Delsarte–Yudin bounds for 92 axes on ℝP⁵ with the frame potential (1 − r²)⁶

N = 92 undirected axes in ℝ⁶ act as classical particles. Two at an angle θ have the distance r = sin θ. The energy E sums (1 − r²)⁶ over all 4186 pairs, and E₀ is its minimum.

Bounds are rounded outwards (lower ones down, upper ones up). Gaps come from the printed bounds, and shares of the gap are rounded so that they add up.

With t = cos²θ, a pair has f(t) = t⁶. The zonal polynomials of ℝP⁵ are P₁ = (6t − 1)/5, P₂ = (80t² − 48t + 3)/35, P₃ = (112t³ − 120t² + 30t − 1)/21, P₄ = (2304t⁴ − 3584t³ + 1680t² − 240t + 5)/165, … By the addition theorem, each structure factor S_k = 1 + (1/46) Σ_pairs P_k(t) is a sum of squares. For h = Σ c_k P_k,
E = 4232 c₀ − 46 h(1) + Σ_pairs (f − h) + 46 Σ_(k≥1) c_k S_k,
so E₀ ≥ 4232 c₀ − 46 h(1) if h ≤ f and c₁, c₂, … ≥ 0.

Where should h touch f? The uniform moments are ⟨t^j⟩ = 1/6, 1/16, 1/32, 7/384, … If S₁ to S_m vanished, a particle's 91 partners would have Σ t^j = 92⟨t^j⟩ − 1 = 43/3, 19/4, 15/8, 65/96, … up to j = m. Rule m, the Gauss or Radau quadrature for these sums, puts w partners at each root t of a polynomial. As f's derivatives are nonnegative, its Hermite interpolant there is an h ≤ f. Each has c_k ≥ 0, and proves E₀ ≥ 46 Σ w f. The last column is the rule's own 1 + Σ w P_(m+1)(t), which no real configuration can make negative. All entries are calculated from the unrounded t and w.
m | polynomial | t (w) | f(t) | lower bound | S_(m+1)
1 | 273t − 43 | 0.158 (91) | 1.527×10⁻⁵ | 0.06 | −5.7
2 | t(172t − 57) | 0 (47.75), 0.331 (43.25) | 0, 0.001325 | 2.63 | −1.6
3 | 1420t² − 642t + 27 | 0.047 (62.91), 0.405 (28.09) | 1.068×10⁻⁸, 0.004425 | 5.71 | 1.1
At m = 4, the rule has a root outside (0, 1). Rule 3 has S₅ = 2.5, S₆ = −0.73, S₇ = 1.7, S₈ = 0.99, S₉ = 1.0.

For an explicit h of degree 3, round the nodes to 0.05, 0.05, 0.4, 0.4 (doubled where h is tangent). Calculated unrounded and shown to 6 decimals (or to one digit where that would give 0), f's divided differences are
order 0: 2×10⁻⁸, 2×10⁻⁸, 0.004096, 0.004096
order 1: 0.000002, 0.011703, 0.06144
order 2: 0.033431, 0.142106
order 3: 0.3105
h = 2×10⁻⁸ + 0.000002(t − 0.05) + 0.033431(t − 0.05)² + 0.3105(t − 0.05)²(t − 0.4)
= −0.000227 + 0.009855t − 0.121819t² + 0.3105t³
= 0.003505 + 0.044334 P₁ + 0.092251 P₂ + 0.058219 P₃.
Here f − h = (t − 0.05)²(t − 0.4)² f⁽⁴⁾(ξ)/24 ≥ 0, h(1) = 0.198309 and E₀ ≥ 5.7.

Rule 3 violates S₆ ≥ 0. Linear programs go further, with h ≤ f proved in interval arithmetic.
degree | k > 3 held at S_k ≈ 0 | nearest shells t (w) with w ≥ 0.01, uncertified | lower bound | next S_k ≤ −0.002 (k ≤ 16) | seconds
6 | 6 | 0 (17.73), 0.073 (46.87), 0.413 (26.41) | 6.00 | – | 0.04

The best of 908 numerical descents has, numerically, 92 inequivalent sites, with t from 0 to 0.538. Its verified energy gives 6.00 ≤ E₀ ≤ 7.04. Relative to the upper bound, the gap is 99% at degree 1, 63% at 2, 19% at 3 and 15% at 6.

Of the remaining gap of 1.04, Σ (f − h) supplies 64.6% (all shares are uncertified, and from unrounded values). Here the trial's pairs are assigned to the relaxed optimum's nearest shell in t:
r | partners, relaxed | partners, trial | share of gap
0.766 | 26.4 | 25.67 | 48.4%
0.963 | 46.9 | 34.59 | 14.2%
1.000 | 17.7 | 30.74 | 2.0%
The S_k supply 35.4%. Forbidding P_k at degree 6 adds the last column to the relative gap. A 0 means zero within the solvers' tolerance.
k | c_k | relaxed S_k | trial S_k | share of gap | loss
1 | 0.0469 | 0 | 0.0013 | 0.3% | 85%
2 | 0.0981 | 0 | 0.0040 | 1.7% | 84%
3 | 0.0632 | 0 | 0.024 | 6.9% | 43%
4 | 0 | 1.3 | 1.5 | 0% | 0
5 | 0 | 2.1 | 1.5 | 0% | 0
6 | 0.00988 | 0 | 0.60 | 26.5% | 4.1%

No slack term can exceed the gap, so a ground state has S₁ ≤ 1.04/(46c₁) ≤ 0.49.